From density inequalities to an energy bound: W⁸⁺

The tungsten ion W⁸⁺ has 66 electrons and a fixed nucleus, with H = Σᵢ(−½∇ᵢ² − 74/rᵢ) + W (continuum, nonrelativistic, atomic units), where W sums 1/rᵢⱼ over 2145 pairs. A state with density ρ has kinetic energy T ≥ K∫ρ^(5/3) with K = 2.235 (Lieb–Thirring, with Frank, Hundertmark, Jex and Nam's constant), and ⟨W⟩ ≥ D(ρ) − C∫ρ^(4/3) with C = 1.68 (Lieb–Oxford), where D is the Hartree energy. Use them to bound W⁸⁺'s lowest energy E.

Bounds are rounded outwards (lower ones down, upper ones up). Gaps and percentages come from the printed numbers.

The Hartree–Fock determinant [Kr] 4d¹⁰ 4f¹⁴ 5s² 5p⁴ ³P gives E ≤ −15270. It has T = 15271 against K∫ρ^(5/3) = 11319, and a repulsion 300 below its Hartree energy against the allowance C∫ρ^(4/3) = 655 (ρ spherically averaged). So Lieb–Thirring gives away 3952, or 26% of T, and Lieb–Oxford 355.

Without W, Lieb–Thirring gives E ≥ −1.471 × 74² × 66^(1/3) ≥ −32553, where the exact shells give −74²(2/2 + 8/8 + 18/18 + 32/32 + 6/50) ≥ −22562. To keep W, use D(ρ) ≥ ∫Vρ − D(σ), which drops D(ρ − σ) ≥ 0. Here σ is a sum of Gaussians of charges q and radii a, with the potential V = Σq erf(r/a)/r. Then E ≥ 66μ − D(σ) + ∫min[Kρ^(5/3) − Cρ^(4/3) − (74/r − V + μ)ρ], minimized over ρ at each point. With (q, a) = (1.5, 0.0097), (8.3, 0.046), (23.9, 0.15), (31.8, 0.45) and μ = −7, E ≥ −23548. That is still 986 below the bare shells.

Instead, apply Lieb–Thirring only to a share ε of T, just to tame the concave term, and keep the rest exact. As f(ρ) = εKρ^(5/3) − Cρ^(4/3) ≥ −C²ρ/(4εK), that costs about εT + 66C²/(4εK) = 15271ε + 20.8/ε, which suggests ε ≈ 0.037. The full bound is best at ε = 0.036, which leaves 66 electrons in h = −0.482∇² − 74/r + V − C²/(0.144K), a shift of about 8.77. Then (q, a) = (1.3, 0.012), (5.1, 0.046), (16.4, 0.13), (31.5, 0.4), (11.7, 0.89) gives D(σ) ≤ 5897.55 (the unrounded sum of self-energies near 56.2, 226, 825, 990, 61.4 and cross terms near 157, 184, 115, 19.3, 684, 450, 75.6, 1386, 241, 426) and, per electron, the lower bounds 1s² −2415.94, 2s² −403.85, 2p⁶ −386.63, 3s² −101.22, 3p⁶ −93.39, 3d¹⁰ −78.85, 4s² −29.90, 4p⁶ −26.71, 4d¹⁰ −20.97, 5s² −14.66, 5p⁶ −13.71, 4f¹² −13.64, so E ≥ −10215.66 − 5897.55 ≥ −16114.

A better line under f is a tangent to its convex envelope g, taken at the local value of σ: f(ρ) ≥ g(σ) + g′(σ)(ρ − σ). For ε = 0.053, g = f above ρ = (C/(2εK))³ = 357, where the determinant has about 18 electrons. Now h = −0.4735∇² − 74/r + V + g′(σ), with (q, a) = (0.17, 0.0061), (1.2, 0.014), (5.3, 0.049), (15.7, 0.13), (32, 0.39), (11.6, 0.88). The tables give its terms at a few radii (adding V's parts as rounded), and then its filled levels beside the unscreened ones.

r | σ | V | g′(σ)
0.01 | 65400 | 17 + 83 + 120 + 136 + 93 + 15 = 464 | 230
0.03 | 7670 | 6 + 40 + 108 + 134 + 92 + 15 = 395 | 32.6
0.1 | 930 | 2 + 12 + 53 + 114 + 91 + 15 = 287 | −3.05
0.3 | 62.6 | 0.6 + 4.0 + 17.7 + 52.3 + 77.2 + 14.3 = 166.1 | −5.96
1 | 0.976 | 0.2 + 1.2 + 5.3 + 15.7 + 32.0 + 10.3 = 64.7 | −5.96
3 | under 0.001 | 0.06 + 0.40 + 1.77 + 5.23 + 10.67 + 3.87 = 22.00 | −5.96

subshell | electrons | −74²/(1.894n²) | determinant's orbital energy | level ≥
1s | 2 | −2891 | −2367 | −2318.67
2s | 2 | −723 | −398 | −392.14
2p | 6 | −723 | −381 | −377.51
3s | 2 | −321 | −96.3 | −97.31
3p | 6 | −321 | −88.4 | −90.36
3d | 10 | −321 | −74.0 | −77.12
4s | 2 | −181 | −23.9 | −26.77
4p | 6 | −181 | −20.6 | −23.79
4d | 10 | −181 | −14.5 | −18.27
5s | 2 | −116 | −6.85 | −11.86
4f | 14 | −181 | −6.53 | −10.97
5p | 4 | −116 | −5.79 | −10.94

With D(σ) ≤ 5932.47 (the unrounded sum of self-energies near 1.89, 41.0, 229, 756, 1047, 61.0 and cross terms near 15.1, 20.6, 23.1, 15.7, 2.53, 141, 163, 111, 17.8, 676, 487, 78.7, 1379, 231, 435) and ∫[σg′(σ) − g(σ)] ≤ 226.13, E ≥ −9794.70 − 5932.47 − 226.13 ≥ −15954. Other shares, with σ refitted, give:

ε | constant shift: E ≥ | tangent: E ≥ | gain
0.01 | −17210 | −17209 | 1
0.03 | −16133 | −16057 | 76
0.1 | −16848 | −16073 | 775
0.2 | −18823 | −16501 | 2322

Evaluating each step in the determinant splits the gap (uncertified):

step | constant, ε = 0.036 | tangent, ε = 0.053
Lieb–Oxford | 355 | 355
Lieb–Thirring on εT | 142 | 209
replacing f by a line | 332 | 108
D(ρ − σ) | 2 | 1
the rest (orbital relaxation, mesh and rounding) | 13 | 11

The pointwise, constant and tangent bounds miss the determinant by 54%, 5.5% and 4.5% of its energy. In the last, Lieb–Oxford causes 52% of the gap. The bound −15954 closes 91% of the bare shells' gap. Onsager's smearing, which needs no share of T, gives the best bound, E ≥ −15559. The pointwise, constant and tangent bounds took 0.4, 1 and 8 seconds, but the constant one started from the σ of Onsager's bound, which took 6.